Four spins coupled to two boson modes

X and Z are Pauli matrices, a string is a product of them, and a₁ and a₂ annihilate bosons. Enclose the lowest eigenvalue E₀ of
  (a) H = −2X₁ − 2X₂ − 2X₃ − 2X₄ + a₁†a₁ + (a₁ + a₁†)(2Z₁ + 2Z₂ + 2Z₄) + 4a₂†a₂ + (a₂ + a₂†)(Z₂ + 2Z₃ + Z₄)
  (b) H = −4X₁ − X₂ − 2X₃ − 4X₄ + a₁†a₁ + (a₁ + a₁†)(Z₁ + 2Z₂ + Z₄) + a₂†a₂ + (a₂ + a₂†)(Z₂ + Z₃ + Z₄)
  (c) H = −3X₁ − 4X₂ − 2X₃ − 4X₄ + a₁†a₁ + (a₁ + a₁†)(Z₁ + Z₂ + 2Z₄) + 4a₂†a₂ + (a₂ + a₂†)(Z₂ + Z₃ + Z₄)
  (d) H = −X₁ − 3X₂ − 2X₃ − 4X₄ + 4a₁†a₁ + (a₁ + a₁†)(Z₁ + 2Z₂ + 2Z₄) + a₂†a₂ + (a₂ + a₂†)(2Z₂ + Z₃ + 2Z₄)

Bounds are rounded outwards (lower ones down, upper ones up). Percentages come from the rounded numbers as printed.

(a) A mode of frequency ω that couples to a spin operator Q has ωa†a + (a + a†)Q = ω(a + Q/ω)†(a + Q/ω) − Q²/ω. The first term is nonnegative, and is dropped. Here Q²/ω is
  (2Z₁ + 2Z₂ + 2Z₄)²/1 = 12 + 8Z₁Z₂ + 8Z₁Z₄ + 8Z₂Z₄, for a₁
  (Z₂ + 2Z₃ + Z₄)²/4 = 3/2 + Z₂Z₃ + (1/2)Z₂Z₄ + Z₃Z₄, for a₂
so H ≥ −27/2 + K, with K = −2X₁ − 2X₂ − 2X₃ − 2X₄ − 8Z₁Z₂ − 8Z₁Z₄ − (17/2)Z₂Z₄ − Z₂Z₃ − Z₃Z₄. On any set of mutually anticommuting strings P, Σ⟨P⟩² ≤ 1, because the operator Σ⟨P⟩P has the mean Σ⟨P⟩² and squares to that same number. These inequalities can be added with weights. The weighted sets
  6 × {X₁, Z₁Z₂}
  1 × {X₃, Z₂Z₃}
  6 × {X₄, Z₁Z₄}
  6 × {X₂, Z₂Z₄}
  1 × {X₃, Z₃Z₄}
add up to 6⟨X₁⟩² + 6⟨X₂⟩² + 2⟨X₃⟩² + 6⟨X₄⟩² + 6⟨Z₁Z₂⟩² + 6⟨Z₁Z₄⟩² + 6⟨Z₂Z₄⟩² + ⟨Z₂Z₃⟩² + ⟨Z₃Z₄⟩² ≤ 20. By Cauchy–Schwarz, with each squared coupling divided by its coefficient in that sum,
  ⟨K⟩² ≤ 20·(4/6 + 4/6 + 4/2 + 4/6 + 64/6 + 64/6 + (289/4)/6 + 1 + 1) = 1575/2,
so E₀ ≥ −27/2 − 15√14/2 ≥ −41.5625.

For an upper bound, give the spins (⟨Z⟩, ⟨X⟩) = (1, 0), (1, 0), (0.8, 0.6), (1, 0), so that ⟨Q⟩ is 6 for a₁ and 3.6 for a₂. A coherent state with a = −⟨Q⟩/ω adds −⟨Q⟩²/ω, and ⟨H⟩ = −2·0.6 − 36 − 0.25·12.96 = −40.44.

Hence −41.5625 ≤ E₀ ≤ −40.44, a gap of 2.8% of the trial energy's depth below the mean over all spin states with no bosons (at 0).

(b) Here Q²/ω is
  (Z₁ + 2Z₂ + Z₄)²/1 = 6 + 4Z₁Z₂ + 2Z₁Z₄ + 4Z₂Z₄, for a₁
  (Z₂ + Z₃ + Z₄)²/1 = 3 + 2Z₂Z₃ + 2Z₂Z₄ + 2Z₃Z₄, for a₂
so H ≥ −9 + K, with K = −4X₁ − X₂ − 2X₃ − 4X₄ − 4Z₁Z₂ − 2Z₁Z₄ − 6Z₂Z₄ − 2Z₂Z₃ − 2Z₃Z₄. The weighted sets
  8 × {X₁, Z₁Z₂}
  2 × {X₂, Z₂Z₃}
  2 × {X₃, Z₂Z₃}
  4 × {X₁, Z₁Z₄}
  1 × {X₂, Z₂Z₄}
  11 × {X₄, Z₂Z₄}
  4 × {X₃, Z₃Z₄}
add up to 12⟨X₁⟩² + 3⟨X₂⟩² + 6⟨X₃⟩² + 11⟨X₄⟩² + 8⟨Z₁Z₂⟩² + 4⟨Z₁Z₄⟩² + 12⟨Z₂Z₄⟩² + 4⟨Z₂Z₃⟩² + 4⟨Z₃Z₄⟩² ≤ 32. By Cauchy–Schwarz,
  ⟨K⟩² ≤ 32·(16/12 + 1/3 + 4/6 + 16/11 + 16/8 + 4/4 + 36/12 + 4/4 + 4/4) = 12448/33,
so E₀ ≥ −28.4220.

For an upper bound, give the spins (⟨Z⟩, ⟨X⟩) = (0.8, 0.6), (1, 0), (0.96, 0.28), (0.96, 0.28), so that ⟨Q⟩ is 3.76 for a₁ and 2.92 for a₂. Then ⟨H⟩ = −4·0.6 − 2·0.28 − 4·0.28 − 14.1376 − 8.5264 = −26.744.

Hence −28.4220 ≤ E₀ ≤ −26.744, a gap of 6.3% of the trial energy's depth below the mean over all spin states with no bosons (at 0).

(c) Here Q²/ω is
  (Z₁ + Z₂ + 2Z₄)²/1 = 6 + 2Z₁Z₂ + 4Z₁Z₄ + 4Z₂Z₄, for a₁
  (Z₂ + Z₃ + Z₄)²/4 = 3/4 + (1/2)Z₂Z₃ + (1/2)Z₂Z₄ + (1/2)Z₃Z₄, for a₂
so H ≥ −27/4 + K, with K = −3X₁ − 4X₂ − 2X₃ − 4X₄ − 2Z₁Z₂ − 4Z₁Z₄ − (9/2)Z₂Z₄ − (1/2)Z₂Z₃ − (1/2)Z₃Z₄. The weighted sets
  3 × {X₁, Z₁Z₂}
  1 × {X₃, Z₂Z₃}
  1 × {X₁, Z₁Z₄}
  4 × {X₄, Z₁Z₄}
  5 × {X₂, Z₂Z₄}
  1 × {X₄, Z₂Z₄}
  1 × {X₃, Z₃Z₄}
add up to 4⟨X₁⟩² + 5⟨X₂⟩² + 2⟨X₃⟩² + 5⟨X₄⟩² + 3⟨Z₁Z₂⟩² + 5⟨Z₁Z₄⟩² + 6⟨Z₂Z₄⟩² + ⟨Z₂Z₃⟩² + ⟨Z₃Z₄⟩² ≤ 16. By Cauchy–Schwarz,
  ⟨K⟩² ≤ 16·(9/4 + 16/5 + 4/2 + 16/5 + 4/3 + 16/5 + (81/4)/6 + (1/4)/1 + (1/4)/1) = 4574/15,
so E₀ ≥ −24.2124.

For an upper bound, give the spins (⟨Z⟩, ⟨X⟩) = (0.96, 0.28), (0.96, 0.28), (0.6, 0.8), (0.96, 0.28), so that ⟨Q⟩ is 3.84 for a₁ and 2.52 for a₂. Then ⟨H⟩ = −3·0.28 − 4·0.28 − 2·0.8 − 4·0.28 − 14.7456 − 0.25·6.3504 = −21.0132.

Hence −24.2124 ≤ E₀ ≤ −21.0132, a gap of 15% of the trial energy's depth below the mean over all spin states with no bosons (at 0).

(d) Here Q²/ω is
  (Z₁ + 2Z₂ + 2Z₄)²/4 = 9/4 + Z₁Z₂ + Z₁Z₄ + 2Z₂Z₄, for a₁
  (2Z₂ + Z₃ + 2Z₄)²/1 = 9 + 4Z₂Z₃ + 8Z₂Z₄ + 4Z₃Z₄, for a₂
so H ≥ −45/4 + K, with K = −X₁ − 3X₂ − 2X₃ − 4X₄ − Z₁Z₂ − Z₁Z₄ − 10Z₂Z₄ − 4Z₂Z₃ − 4Z₃Z₄. The weighted sets
  1 × {X₁, Z₁Z₂}
  4 × {X₂, Z₂Z₃}
  1 × {X₁, Z₁Z₄}
  2 × {X₂, Z₂Z₄}
  8 × {X₄, Z₂Z₄}
  4 × {X₃, Z₃Z₄}
add up to 2⟨X₁⟩² + 6⟨X₂⟩² + 4⟨X₃⟩² + 8⟨X₄⟩² + ⟨Z₁Z₂⟩² + ⟨Z₁Z₄⟩² + 10⟨Z₂Z₄⟩² + 4⟨Z₂Z₃⟩² + 4⟨Z₃Z₄⟩² ≤ 20. By Cauchy–Schwarz,
  ⟨K⟩² ≤ 20·(1/2 + 9/6 + 4/4 + 16/8 + 1 + 1 + 100/10 + 16/4 + 16/4) = 500,
so E₀ ≥ −45/4 − 10√5 ≥ −33.6107.

For an upper bound, give the spins (⟨Z⟩, ⟨X⟩) = (−0.96, 0.28), (−1, 0), (−0.96, 0.28), (−0.96, 0.28), so that ⟨Q⟩ is −4.88 for a₁ and −4.88 for a₂. Then ⟨H⟩ = −0.28 − 2·0.28 − 4·0.28 − 0.25·23.8144 − 23.8144 = −31.728.

Hence −33.6107 ≤ E₀ ≤ −31.728, a gap of 5.9% of the trial energy's depth below the mean over all spin states with no bosons (at 0).